The one-dimensional soft-Coulomb model of [He–He–H–H]³⁺

Three electrons on a continuous line repel by w(r) = 1/√(r² + 2.25), in atomic units. Fixed nuclei of charges 2, 2, 1 and 1 at x = −4.75, −0.75, 0.75 and 4.75 attract each with v(x) = −2/√((x + 4.75)² + 2.25) − 2/√((x + 0.75)² + 2.25) − 1/√((x − 0.75)² + 2.25) − 1/√((x − 4.75)² + 2.25). E is the lowest doublet, and E′ the lowest quartet. Nuclear repulsion is not included.

Bounds, including those on v, orbital energies and Onsager's cost, are rounded outwards (lower ones down, upper ones up). Gaps and the percentage recovered come from the printed numbers.

Cutting the line at ±13 with Neumann conditions can only lower E, and v ≥ −0.530 outside. With one, two or three electrons out there, their repulsion dropped and the rest bounded as below, the energy is at least −3.906 − 0.530 = −4.436, −2.192 − 2 × 0.530 = −3.252 or −3 × 0.530 = −1.590. So a lower bound for |x| < 13 holds on the whole line, up to −4.436.

At the nuclei, v(−4.75) = −4/3 − 2/√18.25 − 1/√32.5 − 1/√92.5 = −2.081, v(−0.75) = −2/√18.25 − 4/3 − 1/√4.5 − 1/√32.5 = −2.448, v(0.75) = −2/√32.5 − 2/√4.5 − 2/3 − 1/√18.25 = −2.194 and v(4.75) = −2/√92.5 − 2/√32.5 − 1/√18.25 − 2/3 = −1.460. Inside the cuts, orbitals 1 to 5 have energies of at least −2.192, −1.881, −1.650, −1.399, −1.219. Dropping w gives E ≥ −2 × 2.192 − 1.881 = −6.265.

Onsager: w is positive definite, so the three electrons with countercharges 0.9, 1.1, 0.6 and 0.2 at −4.75, −0.75, 0.75 and 4.75 have energy ≥ 0, self-terms included. In place of their repulsion, v becomes −1.1/√((x + 4.75)² + 2.25) − 0.9/√((x + 0.75)² + 2.25) − 0.4/√((x − 0.75)² + 2.25) − 0.8/√((x − 4.75)² + 2.25), at a cost of ½(3 + 0.9² + 1.1² + 0.6² + 0.2²)w(0) + 0.66w(1.5) + 1.11w(4) + 0.76w(5.5) + 0.18w(9.5) ≤ 2.530. The new levels inside the cuts give E ≥ −2 × 1.047 − 0.901 − 2.530 = −5.525, recovering 70% of w's effect (about 1.06).

A preliminary trial state gives E ≤ −5.19. Bazley's inequality w ≥ P[P(w + c)⁻¹P]⁻¹P − c holds for any projection P and shift c > 0. If P keeps the orbital products with energy under the cutoff −5.19 + 3c, all others stay at or above −5.19, and a finite matrix gives the bound. Projected singly, the pairs in the orbitals (1,1,2), even or odd under exchange, would trade means for harmonic means:
pair | number | ⟨w⟩ | 1/⟨1/(w + 0.02)⟩ − 0.02
(1,1) even | 1 | 0.515 | 0.475
(1,2) odd | 1.5 | 0.348 − 0.048 ≈ 0.300 | 0.270
(1,2) even | 0.5 | 0.348 + 0.048 ≈ 0.396 | 0.333
First order is about −6.265 + 0.515 + 1.5 × 0.300 + 0.5 × 0.396 ≈ −5.102. The cutoff −5.13 keeps 19 doublets and gives −5.208. The best trial state's main configurations in the first eight orbitals have these uncertified weights.
orbitals | energy | in that matrix's lowest state | in the best trial state
(1,1,2) | −2 × 2.192 − 1.881 = −6.265 | 0.8084 | 0.8049
(1,1,3) | −2 × 2.192 − 1.650 = −6.034 | 0.0930 | 0.0887
(1,2,3) | −2.192 − 1.881 − 1.650 = −5.723 | 0.0454 | 0.0482
(1,1,4) | −2 × 2.192 − 1.399 = −5.783 | 0.0342 | 0.0363
(1,1,5) | −2 × 2.192 − 1.219 = −5.603 | 0.0055 | 0.0054
(1,2,4) | −2.192 − 1.881 − 1.399 = −5.472 | 0.0033 | 0.0047
(1,2,2) | −2.192 − 2 × 1.881 = −5.954 | 0.0047 | 0.0033
all others | – | 0.0055 | 0.0085

Rayleigh–Ritz with walls at ±13 gives upper bounds, and gaps are relative to w's effect, 1.06.
c | cutoff | Neumann states | lower | upper | gap | time
0.02 | −5.13 | 19 | −5.2074 | −5.1977 | 0.92% | 30 ms
0.2 | −4.59 | 53 | −5.2019 | −5.1992 | 0.25% | 30 ms
0.5 | −3.69 | 195 | −5.20047 | −5.19997 | 0.047% | 60 ms
1 | −2.19 | 785 | −5.200180 | −5.200109 | 0.0067% | 0.28 s
So −5.200180 ≤ E ≤ −5.200109. The trial state has ⟨Σw⟩ ≈ 0.982 and largest natural occupations 1.980, 1.000, 0.018, 0.002, with 0.99, 1.19, 0.79 and 0.03 electrons nearest to x = −4.75, −0.75, 0.75 and 4.75.

The same method encloses the other state.
state | bound without w (inside the cuts) | main orbitals and weight | lower | upper | minus E
lowest quartet | −5.723 | (1,2,3), 82% | −4.8975038 | −4.8974984 | [0.3026052, 0.3026816]

Moving the four nuclei gives:
spacings | nuclear repulsion | that plus E | E′ − E
3, 0.5, 3 | 2w(0.5) + 5w(3) + 4w(3.5) + 2w(6.5) = 4.1059 | [−1.82973, −1.82961] | [0.44634, 0.44658]
3.5, 1, 3.5 | 2w(1) + 5w(3.5) + 4w(4.5) + 2w(8) = 3.5115 | [−2.02625, −2.02616] | [0.36111, 0.36130]
4, 1.5, 4 | 2w(1.5) + 5w(4) + 4w(5.5) + 2w(9.5) = 3.02281703 | [−2.177363, −2.177291] | [0.3026052, 0.3026816]
4.5, 2, 4.5 | 2w(2) + 5w(4.5) + 4w(6.5) + 2w(11) = 2.6339 | [−2.27599, −2.27581] | [0.25295, 0.25319]
5.5, 3, 5.5 | 2w(3) + 5w(5.5) + 4w(8.5) + 2w(14) = 2.0788 | [−2.36562, −2.36532] | [0.17012, 0.17053]
The total falls at each step outwards.